Bounds from concavity in the t–J–V model on a chain with 8-rings and five sites per cell at n = 4/5

Spin-½ electrons move on an infinite one-dimensional lattice with sites A, B, C, D and E in each cell, and the operators c are projected so that no site is doubly occupied. Each cell's bonds, with the far end's cell offset in brackets, are of four types:
  α: A–E, B–D
  β: B–C, C–E
  γ: A–D(1)
  δ: B–E(1)
Coordination numbers are 2 for A, C and D, and 3 for B and E.

  H = Σ_bonds [−t T_ij + V n_i n_j + J(S_i·S_j − (1/4) n_i n_j)],

with T_ij = Σ_σ (c†_iσ c_jσ + h.c.), n_i = n_i↑ + n_i↓ and S_i the spin at i. Here t = 1, V = 1 and J = 2. There are n = 4/5 electrons per site, or 4 per cell, and e is the ground-state energy per site. What do energy bounds at other values of V prove about w = ⟨∂H/∂V⟩ per site, in any ground state at V = 1?

Bounds on e and w are rounded outwards (lower ones down, upper ones up). Gaps come from the printed numbers.

Here w = 0.4⟨n_i n_j on α bonds⟩ + 0.4⟨n_i n_j on β bonds⟩ + 0.2⟨n_i n_j on γ bonds⟩ + 0.2⟨n_i n_j on δ bonds⟩, averaged over equivalent terms. The ground state at V = 1 is a trial state at any other V, so e(V) ≤ e(1) + (V − 1)w. A lower bound at a larger V therefore limits w from below, and one at a smaller V from above.

Lower bounds come from Anderson's argument. In a symmetry-averaged state equivalent terms have equal means, so one cell of H − μ Σ n_i has the same mean as any cluster operator h with the same total coefficient for each type of term. That mean is at least the lowest level of h over all particle numbers. The equivalent sites are A ~ D and B ~ E. The coefficients are optimized on the sites A0 B1 C1 D1 E2, and then on A0 B0 C0 D0 E0 A1 B1 C1 D1 E1, there with T_ij and S_i·S_j allowed on further pairs, in 5 s a point. Sites are named by position, so B1 is site B of cell 1. Upper bounds are from matrix-product states of bond dimension up to 56. The gap between the two is given relative to the energy that the upper bound gains over uncorrelated sites, filled at random.

At V = 1, with sites numbered from 1 as listed, the coefficients on five sites, at μ = 1.38, round to
  h = −2 T_24 − 2 T_23 − T_14 − T_25 + 4 S_2·S_4 + 4 S_2·S_3 + 2 S_1·S_4 + 2 S_2·S_5 + n_2 n_4 + n_2 n_3 + 0.5 n_1 n_4 + 0.5 n_2 n_5 + 0.41 n_1 − 3.17 n_4 − 1.83 n_2 − 0.93 n_5 − 1.38 n_3.
With 0, 1, 2, … electrons the lowest levels are about 0.00, −5.23, −8.86, −9.484, −9.494, −9.28. The proved minimum gives e ≥ [−9.4940 + 1.38 × 4]/5 ≥ −0.795.

At V = 2, the coefficients on five sites, at μ = 3.92, round to
  h = −2 T_24 − 2 T_23 − T_14 − T_25 + 4 S_2·S_4 + 4 S_2·S_3 + 2 S_1·S_4 + 2 S_2·S_5 + 3 n_2 n_4 + 3 n_2 n_3 + 1.5 n_1 n_4 + 1.5 n_2 n_5 − 0.33 n_1 − 7.51 n_4 − 6.03 n_2 − 1.81 n_5 − 3.92 n_3.
The levels are about 0.00, −9.30, −15.25, −16.341, −16.351, −15.98. The proved minimum gives e ≥ [−16.3512 + 3.92 × 4]/5 ≥ −0.135.

The table's other lower bounds, including all those on 10 sites, come from separate certificates that are not shown. Unless stated otherwise, what follows uses the better lower bound in each row.
V | lower bound, 5 sites | lower bound, 10 sites | upper bound | uncorrelated sites | gap
0 | −1.489 | −1.437 | – | – | –
0.25 | −1.311 | −1.249 | – | – | –
0.5 | −1.137 | −1.065 | −1.014 | 0 | 5.0%
0.75 | −0.965 | −0.884 | – | – | –
1 | −0.795 | −0.707 | −0.659 | 0.384 | 4.6%
1.5 | −0.461 | −0.362 | – | – | –
2 | −0.135 | −0.029 | 0.020 | 1.152 | 4.3%
3 | 0.504 | 0.613 | – | – | –
4 | 1.129 | 1.238 | – | – | –

The chords from V = 1 are:
  to 0: w ≤ (−0.659 + 1.437) ≤ 0.778
  to 0.25: w ≤ (−0.659 + 1.249)/0.75 ≤ 0.787
  to 0.5: w ≤ (−0.659 + 1.065)/0.5 ≤ 0.812
  to 0.75: w ≤ (−0.659 + 0.884)/0.25 ≤ 0.900
  to 1.5: w ≥ (−0.362 + 0.659)/0.5 ≥ 0.594
  to 2: w ≥ (−0.029 + 0.659) ≥ 0.630
  to 3: w ≥ (0.613 + 0.659)/2 ≥ 0.636
  to 4: w ≥ (1.238 + 0.659)/3 ≥ 0.632
So 0.636 ≤ w ≤ 0.778, from V = 3 and 0. The trial state has 0.701 (uncertified). With five sites the range is 0.596 to 0.830. The short chord to 1.5 is not the best, and over so small a step the gap 0.048 amounts to 0.096 in w.

At V = 0.5 the best chords go to 2 and 0: w ≥ (−0.029 + 1.014)/1.5 ≥ 0.656 and w ≤ (−1.014 + 1.437)/0.5 ≤ 0.846, against 0.722 in the trial state.
At V = 2 the best chords go to 4 and 0.75: w ≥ (1.238 − 0.020)/2 ≥ 0.609 and w ≤ (0.020 + 0.884)/1.25 ≤ 0.724, against 0.649 in the trial state.
These two ranges overlap, so they do not prove that w changes at all. Concavity also fills in the table: e(1.25) is at least the average of −0.707 and −0.362, so at least −0.535, and at most −0.659 + 0.25 × (0.778) ≤ −0.464.